Order of two Bloch levels at k = (0, 1/2, 0) in a monoclinic lattice with space group Pc

A particle in the infinite continuum has H = −∇² + V, with

V = −0.3 C₁ + 0.2 C₂ − 0.2 C₃ + 0.2 C₄
C₁ = cos x
C₂ = sin x
C₃ = cos x cos y
C₄ = sin y sin z

The coordinates are the phases bᵢ·r of the cell's reciprocal basis, so ∇² = ∂x² + 0.5∂x∂z + 1.25∂y² + 1.5∂z², with energies in units of ħ²b₁²/2m. Reciprocal vectors G = (h, j, l) have integer entries, and |G|² = h² + 0.5hl + 1.25j² + 1.5l².

At Bloch vector k = (0, 1/2, 0), sector A is odd under (x, y, z) → (x, −y, z + π). Sector B is even under (x, −y, z + π). Bound their lowest levels, E_A and E_B, and Δ = E_B − E_A.

Bounds are rounded outwards (lower ones down, upper ones up). Percentages and bounds on Δ come from the printed numbers.

Term by term V ≥ −(0.3×1 + 0.2×1 + 0.2×1 + 0.2×1) = −0.9, and subdividing the cell proves V ≥ v = −0.627.

Sector A has symmetrized waves of kinetic energy 0.3125, 1.3125, 1.3125, …, of which 13 are needed.

function | kinetic energy t | mean square
f₁ = sin(y/2) | 0.3125 | 1/2
f₂ = sin x sin(y/2) | 1.3125 | 1/4
f₃ = cos x sin(y/2) | 1.3125 | 1/4
f₄ = cos(y/2) sin z | 1.8125 | 1/4
f₅ = cos(x − z) cos(y/2) | 2.3125 | 1/4
f₆ = cos(x + z) cos(y/2) | 3.3125 | 1/4
f₇ = cos x sin(3y/2) | 3.8125 | 1/4
f₈ = sin 2x sin(y/2) | 4.3125 | 1/4
f₉ = cos 2x sin(y/2) | 4.3125 | 1/4
f₁₀ = cos(3y/2) sin z | 4.3125 | 1/4
f₁₁ = cos(x − z) cos(3y/2) | 4.8125 | 1/4
f₁₂ = cos(x + z) cos(3y/2) | 5.8125 | 1/4
f₁₃ = sin 2x sin(3y/2) | 6.8125 | 1/4

C₁f₁ = f₃
C₂f₁ = f₂
C₃f₁ = −(1/2) f₃ + (1/2) f₇
C₄f₁ = (1/2) f₄ − (1/2) f₁₀
Vf₁ = 0.2 f₂ − 0.2 f₃ + 0.1 f₄ − 0.1 f₇ − 0.1 f₁₀
C₁f₂ = (1/2) f₈
C₂f₂ = (1/2) f₁ − (1/2) f₉
C₃f₂ = −(1/4) f₈ + (1/4) f₁₃
C₄f₂ = (1/4) f₅ − (1/4) f₆ − (1/4) f₁₁ + (1/4) f₁₂
Vf₂ = 0.1 f₁ + 0.05 f₅ − 0.05 f₆ − 0.1 f₈ − 0.1 f₉ − 0.05 f₁₁ + 0.05 f₁₂ − 0.05 f₁₃

So f₁ has energy θ = 0.3125, and squared couplings (after normalization) w₂ = 0.2²/2 = 0.02, w₃ = 0.2²/2 = 0.02, w₄ = 0.1²/2 = 0.005, w₇ = 0.1²/2 = 0.005 and w₁₀ = 0.1²/2 = 0.005. Orthogonal to f₁ and f₂, H ≥ t + v ≥ 1.3125 − 0.627 = 0.6855. So E = 0.2402 is a lower bound if the Schur complement of H − E on f₁ and f₂ is nonnegative. Each other function lowers that by at most the product of its couplings over t + v − E, which leaves 1/2 × [[a, b], [b, c]], with
a = 0.0723 − 0.02/0.4453 − 0.005/0.9453 − 0.005/2.9453 − 0.005/3.4453 ≥ 0.01894
c = 0.53615 − 0.00125/1.4453 − 0.00125/2.4453 − 0.01/3.4453 − 0.00125/3.9453 − 0.00125/4.9453 − 0.00125/5.9453 ≥ 0.53109
b = 0.1
As a > 0 and ac ≥ b², E_A ≥ 0.2402. From above, f₁ + u f₂ has energy (0.3125 + 0.2 u + 0.65625 u²)/(1 + 0.5 u²), and u = −0.2 gives E_A ≤ 0.2929.

Sector B starts at t = 0.3125, 1.3125, 1.3125, …, of which 14 are needed.

function | t | mean square
g₁ = cos(y/2) | 0.3125 | 1/2
g₂ = cos x cos(y/2) | 1.3125 | 1/4
g₃ = sin x cos(y/2) | 1.3125 | 1/4
g₄ = sin(y/2) sin z | 1.8125 | 1/4
g₅ = sin(x − z) sin(y/2) | 2.3125 | 1/4
g₆ = cos(3y/2) | 2.8125 | 1/2
g₇ = sin(x + z) sin(y/2) | 3.3125 | 1/4
g₈ = cos x cos(3y/2) | 3.8125 | 1/4
g₉ = cos 2x cos(y/2) | 4.3125 | 1/4
g₁₀ = sin 2x cos(y/2) | 4.3125 | 1/4
g₁₁ = sin(3y/2) sin z | 4.3125 | 1/4
g₁₂ = sin(x − z) sin(3y/2) | 4.8125 | 1/4
g₁₃ = sin(x + z) sin(3y/2) | 5.8125 | 1/4
g₁₄ = cos 2x cos(3y/2) | 6.8125 | 1/4

C₁g₁ = g₂
C₂g₁ = g₃
C₃g₁ = (1/2) g₂ + (1/2) g₈
C₄g₁ = (1/2) g₄ + (1/2) g₁₁
Vg₁ = −0.4 g₂ + 0.2 g₃ + 0.1 g₄ − 0.1 g₈ + 0.1 g₁₁
C₁g₂ = (1/2) g₁ + (1/2) g₉
C₂g₂ = (1/2) g₁₀
C₃g₂ = (1/4) g₁ + (1/4) g₆ + (1/4) g₉ + (1/4) g₁₄
C₄g₂ = −(1/4) g₅ + (1/4) g₇ − (1/4) g₁₂ + (1/4) g₁₃
Vg₂ = −0.2 g₁ − 0.05 g₅ − 0.05 g₆ + 0.05 g₇ − 0.2 g₉ + 0.1 g₁₀ − 0.05 g₁₂ + 0.05 g₁₃ − 0.05 g₁₄

Here θ = 0.3125, and w₂ = 0.4²/2 = 0.08, w₃ = 0.2²/2 = 0.02, w₄ = 0.1²/2 = 0.005, w₈ = 0.1²/2 = 0.005 and w₁₁ = 0.1²/2 = 0.005. Keeping g₁ and g₂, with E = 0.191 below 1.3125 − 0.627:
a = 0.1215 − 0.02/0.4945 − 0.005/0.9945 − 0.005/2.9945 − 0.005/3.4945 ≥ 0.0729
c = 0.56075 − 0.00125/1.4945 − 0.0025/1.9945 − 0.00125/2.4945 − 0.025/3.4945 − 0.00125/3.9945 − 0.00125/4.9945 − 0.00125/5.9945 ≥ 0.5502
b = −0.2
As a > 0 and ac ≥ b², E_B ≥ 0.191. From above, g₁ + u g₂ has energy (0.3125 − 0.4 u + 0.65625 u²)/(1 + 0.5 u²), and u = 0.37 gives E_B ≤ 0.239.

So far −0.1019 ≤ Δ ≤ −0.0012, which already puts B lower. Now let P project on a sector's n functions of least kinetic energy, listed above or not. Ritz's upper bound ignores the rest. Schur's lower bound keeps the couplings to them, but lowers V to −0.627 among them. Aronszajn's lowers W = V + 0.627 ≥ 0 to WP(PWP)⁻¹PW, and also bounds the second level, which Temple's inequality needs.

sector | n | Ritz (upper) | Schur | Aronszajn | Temple | (upper − best lower)/splitting | time
A | 1 | 0.313 | 0.218 | 0.229 | 0.165 | 157% | 4 ms
A | 3 | 0.2740 | 0.2652 | 0.2654 | 0.2567 | 16% | 4 ms
A | 7 | 0.2707 | 0.2671 | 0.2671 | 0.2598 | 6.7% | 4 ms
A | 16 | 0.267703 | 0.267613 | 0.267615 | 0.267272 | 0.16% | 5 ms
A | 37 | 0.2676256 | 0.2676236 | 0.2676236 | 0.2676089 | 0.0037% | 7 ms
A | 83 | 0.26762377 | 0.26762376 | 0.26762376 | 0.26762373 | 1.9×10⁻⁵% | 17 ms
B | 1 | 0.32 | 0.12 | 0.16 | 0.00 | 298% | 4 ms
B | 3 | 0.2209 | 0.2116 | 0.2119 | 0.2012 | 17% | 4 ms
B | 7 | 0.2179 | 0.2134 | 0.2135 | 0.2043 | 8.2% | 5 ms
B | 16 | 0.21419 | 0.21396 | 0.21397 | 0.21319 | 0.41% | 6 ms
B | 37 | 0.2139933 | 0.2139897 | 0.2139897 | 0.2139640 | 0.0067% | 9 ms
B | 83 | 0.21398993 | 0.21398992 | 0.21398992 | 0.21398985 | 1.9×10⁻⁵% | 16 ms

Hence −0.05363385 ≤ Δ ≤ −0.05363383, and B is lower. Among all the levels at this k (uncertified), E_A is band 2 and E_B is band 1.

First-order perturbation theory gives Δ = 0, missing the splitting. Second order gives 0.3125 − 0.04/1 − 0.005/1.5 − 0.005/3.5 − 0.005/4 ≈ 0.2665 for A, which is provably too low, by about 2.1% of |Δ|. For B it gives 0.3125 − 0.1/1 − 0.005/1.5 − 0.005/3.5 − 0.005/4 ≈ 0.2065, which is provably too low, by about 14% of |Δ|.

Against E_A ≈ 0.267624, at n = 7 the Ritz value, 0.270672, is 0.003048 too high and the Schur bound, 0.267110, is 0.000514 too low. The omitted part of the state has mean kinetic energy 4.0 and mean potential −0.13 (uncertified), where the bound assumes −0.627. Giving every omitted function the least of their kinetic energies, 2.8125, makes the Schur bound 0.264877, which multiplies its error by 5.3. Using the floor −0.9 instead makes the Schur bound 0.266761, which multiplies its error by 1.7.